A moment bootstrap for the site-dependent Hubbard model on the plaquette ladder at n = 1

Spin-½ electrons move on an infinite one-dimensional lattice with sites A, B, C and D in each cell. Each cell's bonds, with the far end's cell offset in brackets, are of three types:
  α (in plaquettes): A–B, C–D, with t = 1
  β (in plaquettes): A–C, B–D, with t = 1
  γ (between plaquettes): B–A(1), D–C(1), with t = 0.5
Each site has three bonds.

  H = −Σ_bonds t T_ij + Σ_sites (U/2) q_i²,

with T_ij = Σ_σ (c†_iσ c_jσ + h.c.) and q_i = n_i − 1. Here U = 4 on A and D; U = 0 on B and C. There is n = 1 electron per site, and e is the ground-state energy per site. Which families of operators raise the lower bound on e most?

Bounds on e are rounded outwards (lower ones down, upper ones up). Gaps and percentages come from the rounded bounds.

For any operators O_a, the matrix ⟨O_a† O_b⟩ is positive semidefinite. The expectation values (moments) of a ground state averaged over the symmetries of H, particle–hole included, obey this. So the least energy of all symmetric moments that do, and that have the given density, is a lower bound, which a sum of squares certifies. Sites are named by position, so B1 is site B of cell 1. The equations of motion
  [c↑(A1), H] = −0.5 c↑(B0) + 4(n↓(A1) − ½) c↑(A1) − [c↑(B1) + c↑(C1)],
  [c↑(B0), H] = −[c↑(A0) + c↑(D0)] − 0.5 c↑(A1)
suggest which O to try.

Positive density matrices on single bonds, kept throughout, give e ≥ −2.04951. At that optimum the amplitudes g = ⟨c†_i↑ c_j↑⟩ around site A have Σg² = 3 × 0.4903² ≈ 0.721, above Pauli's limit ⟨n↑⟩(1 − ⟨n↑⟩) = 0.500 × 0.500 ≈ 0.250. Operators are taken from windows: those of radius 0 to 2, counted in bonds, around the sites A0 B0 C0 hold 3, 7 and 11 sites. Taking as O every c_i and c†_i in the largest window gives −1.13846. That optimum has Σg² = 2 × 0.243² + 0.229² ≈ 0.171. The site is empty, spin up, spin down or doubly occupied with probabilities 0.0316, 0.4684, 0.4684 and 0.0316, for which Cauchy–Schwarz allows 0.4684(√0.0316 + √0.0316)² ≈ 0.059, so no state has these moments. Adding b_iσ = (2n_i,−σ − 1)c_iσ gives −0.87294. With windows of radius 0, 1 and 2 this bound is −1.47844, −0.93877 and −0.87294.

Upper bounds come from trial states. Uncorrelated sites, filled at random so as to minimize just the on-site terms, have energy 0. A Hartree–Fock state (local spins up to 0.28, hardly any net spin) gives e ≤ −0.74194. Matrix-product states of bond dimension 16, 40 and 100 give e ≤ −0.78102, −0.80064 and −0.80875. A gap is the distance from a lower bound to −0.80875, relative to the energy 0.80875 gained over the uncorrelated sites.

Each round now tries every remaining family and keeps the best. One-site operators fill the window of radius 2, and the others that of radius 1, which has 8 bonds. Here a pair i, j is a bond; l is two bonds from i; S is the spin. Adjoints and all spin components are included. The 4-site ρ is the density matrix of the sites A0 B0 D0 A1. A ground state also has ⟨[H, O]⟩ = 0, which is tried for number-conserving O of low degree whose equation needs no new moments. Each entry is the rise of the rounded lower bound, in percent of the distance 0.06419 from −0.87294 to the upper bound, and 0 stands for anything under 0.05.
family | new moments at first | round 1 | round 2
{n_i, n_i², S_i, c†_i c_j} | 166 | 0 | 0
{c_i c_i, c_i c_j} | 60 | 0 | 0
q_i c_j | 107 | 0 | 0
S_i c_j | 130 | 20.0 | 0
c†_i c_j c_j | 101 | 0.1 | 0
S_i S_j | 48 | 0 | 0
q_i q_j | 24 | 0 | 0
S_i b_j | 130 | 0 | 0
c†_i c_l | 97 | 0 | 0
S_i c_l | 177 | 52.7 | kept
S_i S_l | 62 | 0 | 0
4-site ρ | 456 | 0.7 | 0
⟨[H, O]⟩ = 0 | 0 | 0.6 | 0.2
Most of what S_i c_j offered in round 1 is also supplied by S_i c_l.

In the ladder each row adds to those above it. The last columns are some uncertified means at one optimum. Sums and limits use their unrounded values.
added | moments | largest matrix | seconds for this solve alone | lower bound | gap | q_i² on A and D | T_ij on α | T_ij on β | T_ij on γ | S_i·S_j on β | Σg² | its Cauchy–Schwarz limit
bonds only | 20 | 4 | <0.1 | −2.04951 | 153% | 0.402 | 1.961 | 1.961 | 1.961 | −0.449 | 0.721 | 0.240
c_i | 27 | 11 | <0.1 | −1.13846 | 41% | 0.063 | 0.973 | 0.973 | 0.914 | −0.703 | 0.171 | 0.059
b_i | 51 | 22 | <0.1 | −0.87294 | 7.9% | 0.239 | 1.060 | 0.817 | 0.694 | −0.251 | 0.142 | 0.182
S_i c_l | 228 | 38 | <0.1 | −0.83910 | 3.8% | 0.275 | 1.129 | 0.692 | 0.815 | −0.215 | 0.151 | 0.200
⟨[H, O]⟩ = 0 | 228 | 38 | <0.1 | −0.83900 | 3.7% | 0.275 | 1.126 | 0.694 | 0.817 | −0.234 | 0.151 | 0.200
all the others at once | 2022 | 102 | 6 | −0.83825 | 3.6% | 0.282 | 1.122 | 0.701 | 0.838 | −0.104 | 0.153 | 0.203
A spin with three neighbours has Σ_j S_i·S_j ≥ −1.25. In the row 'c_i', site A holds a spin with probability 0.937, which allows −1.171, yet the sum is −2.085. The later rows respect this to 0.01 at that site.

From the bound −0.83900 after round 2, leaving out c_i costs 0.80427; b_i costs 0.29836; S_i c_l costs 0.03356; ⟨[H, O]⟩ = 0 costs 0.00010.

The gap 0.02950 of the best bound splits among the terms of H by the difference of their uncertified means:
term | coefficient per site | mean in the bound | in the best trial state | part of the gap
q_i² on A and D | 1 | 0.2825 | 0.2741 | −0.008
T_ij on α bonds | −0.5 | 1.1215 | 0.9971 | 0.062
T_ij on β bonds | −0.5 | 0.7008 | 0.8210 | −0.060
T_ij on γ bonds | −0.25 | 0.8382 | 0.6951 | 0.036

Result: −0.83825 ≤ e ≤ −0.80875, a gap of 3.6%. The best mean-field energy found, −0.74194, is too high by 0.06681 to 0.09631.